Lowest level of a polyomino of 17 squares with free, repulsive and attractive walls

· A · · ·
B C D E F
G H I J K
L M N O P
· Q · · ·

In the union of these 17 unit squares, a particle has the energy ∫|∇ψ|² + ∮αψ², so that ∂ψ/∂n + αψ = 0 on the boundary. Here α = −2 along the top of B, the left of A and the top of A; α = 0.5 along the left of Q, the right of A and the top of DEF; and α = 0 (free, or Neumann) on every other wall. Bound the lowest eigenvalue λ, in the continuum, and decide its sign. Then bound the probabilities of some well-occupied squares.

Bounds, including those on probabilities, are rounded outwards (lower ones down, upper ones up). Gaps and the probabilities' ranges come from the printed numbers.

A constant ψ gives λ ≤ (0.5×5 − 2×3)/17 = −7/34. Along a straight run of squares, the energy per unit probability is at least the lowest level of an interval with the same length and end coefficients.

direction | runs | length | α at the ends | level ≥
along x | A | 1 | −2, 0.5 | −4.168
along x | BCDEF, GHIJK, LMNOP | 5 | 0, 0 | 0
along x | Q | 1 | 0, 0.5 | 0.426
along y | ACHMQ | 5 | −2, 0 | −4.001
along y | BGL | 3 | −2, 0 | −4.001
along y | DIN, EJO, FKP | 3 | 0, 0.5 | 0.108

No square's two runs are cheaper than A's, so slicing gives λ ≥ −8.169.

From above, try a piecewise bilinear ψ with these corner values:

 · 16  3  ·  ·  ·
 0  1  0  0  0  0
 0  0  0  0  0  0
 0  0  0  0  0  0
 0  0  0  0  0  0
 ·  0  0  ·  ·  ·

Summed over A to Q, ∫|∇ψ|² = (924 + 4 + 4 + 0 + 0 + 0 + 0 + 0 + 0 + 0 + 0 + 0 + 0 + 0 + 0 + 0 + 0)/6 = 466/3 and ∫ψ² = (1326 + 4 + 4 + 0 + 0 + 0 + 0 + 0 + 0 + 0 + 0 + 0 + 0 + 0 + 0 + 0 + 0)/36 = 667/18. The integral of ψ² is 587/3 where α = −2 and 3 where α = 0.5. So λ ≤ −4221/667 ≤ −6.328.

Hersch's method gives each shared edge its own number p, and adds p∫ψ² over that edge to the energy on one side and −p∫ψ² on the other, which changes nothing in total. Each square then separates into intervals with these Robin coefficients at their ends (α at walls), and λ is at least the lowest square's level. The table gives each interval's two coefficients and its ground state, with rounded constants and coordinates measured within the square, and adds up the exact levels, each rounded down.

square | x ends: ground state | y ends: ground state | level ≥
A | (−2, 0.5): cosh(2.04(1−x) + 0.25) | (3.3, −2): sinh(1.98y + 0.69) | −4.168 − 3.925 = −8.093
B | (0, −1.9): cosh(1.97x) | (2.8, −2): sinh(1.99y + 0.89) | −3.900 − 3.950 = −7.850
C | (1.9, 3.2): sin(1.85(1−x) + 0.52) | (2.7, −3.3): cosh(3.30y + 1.2) | 3.411 − 10.896 = −7.485
D | (−3.2, 2.9): cosh(3.20(1−x) + 1.5) | (3.2, 0.5): sin(1.47y + 0.43) | −10.244 + 2.156 = −8.088
E | (−2.9, 2.9): exp(−2.9x) | (0, 0.5): cos(0.653y) | −8.410 + 0.426 = −7.984
F | (−2.9, 0): cosh(2.92(1−x)) | (0.3, 0.5): cos(0.861y − 0.34) | −8.510 + 0.741 = −7.769
G | (0, 0): 1 | (2.8, −2.8): exp(2.8y) | −7.840
H | (0, −0.6): cosh(0.861x) | (2.9, −2.7): sinh(2.70y + 1.7) | −0.742 − 7.286 = −8.028
I | (0.6, 3): sin(1.49(1−x) + 0.46) | (2.7, −3.2): cosh(3.20y + 1.2) | 2.225 − 10.246 = −8.021
J | (−3, 2.8): cosh(3.00(1−x) + 1.7) | (3, 0): cos(1.19(1−y)) | −9.004 + 1.421 = −7.583
K | (−2.8, 0): cosh(2.82(1−x)) | (0.3, −0.3): exp(0.3y) | −7.953 − 0.090 = −8.043
L | (0, −0.1): cosh(0.322x) | (0, −2.8): cosh(2.82y) | −0.104 − 7.953 = −8.057
M | (0.1, 0.3): cos(0.615x − 0.16) | (2.9, −2.9): exp(2.9y) | 0.378 − 8.410 = −8.032
N | (−0.3, 0): cosh(0.577(1−x)) | (0, −2.7): cosh(2.72y) | −0.333 − 7.417 = −7.750
O | (0, 2.7): cos(1.16x) | (0, −3): cosh(3.01y) | 1.354 − 9.088 = −7.734
P | (−2.7, 0): cosh(2.72(1−x)) | (0, −0.3): cosh(0.577y) | −7.417 − 0.333 = −7.750
Q | (0.5, 0): cos(0.653(1−x)) | (0, −2.9): cosh(2.92y) | 0.426 − 8.510 = −8.084

Hence λ ≥ −8.093, set by A. Subdividing tightens this. Each row below uses the optimal p on its grid for the lower bound, and Rayleigh–Ritz with piecewise biquadratic functions for the upper one. The best trial state's kinetic energy is 7.85. Graded parts grow as 1:3:5:… from both ends.

parts per side | numbers p | functions | lower | upper | gap/kinetic energy | time
1 | 24 | 89 | −8.088 | −7.930 | 2.0% | 10 ms
2 equal | 116 | 313 | −8.080 | −8.049 | 0.39% | 20 ms
4 graded | 504 | 1169 | −8.0695 | −8.0625 | 0.089% | 60 ms
8 graded | 2096 | 4513 | −8.0666 | −8.0650 | 0.020% | 0.2 s
16 graded | 8544 | 17729 | −8.06570 | −8.06535 | 0.0045% | 0.9 s

The attraction pulls λ below zero, which the constant trial state is the first to prove.

Add a potential ±v where the ground state has probability P. As a trial state it gives λ(±v) ≤ λ ± vP, so with λ ≤ −8.06535, Hersch's lower bounds on λ(+v) and λ(−v) confine P.

place | v | λ(+v) ≥ | λ(−v) ≥ | proved range of P | best trial state
A | 1 | −7.07465 | −9.05868 | 99.0% to 99.4% | 99.2%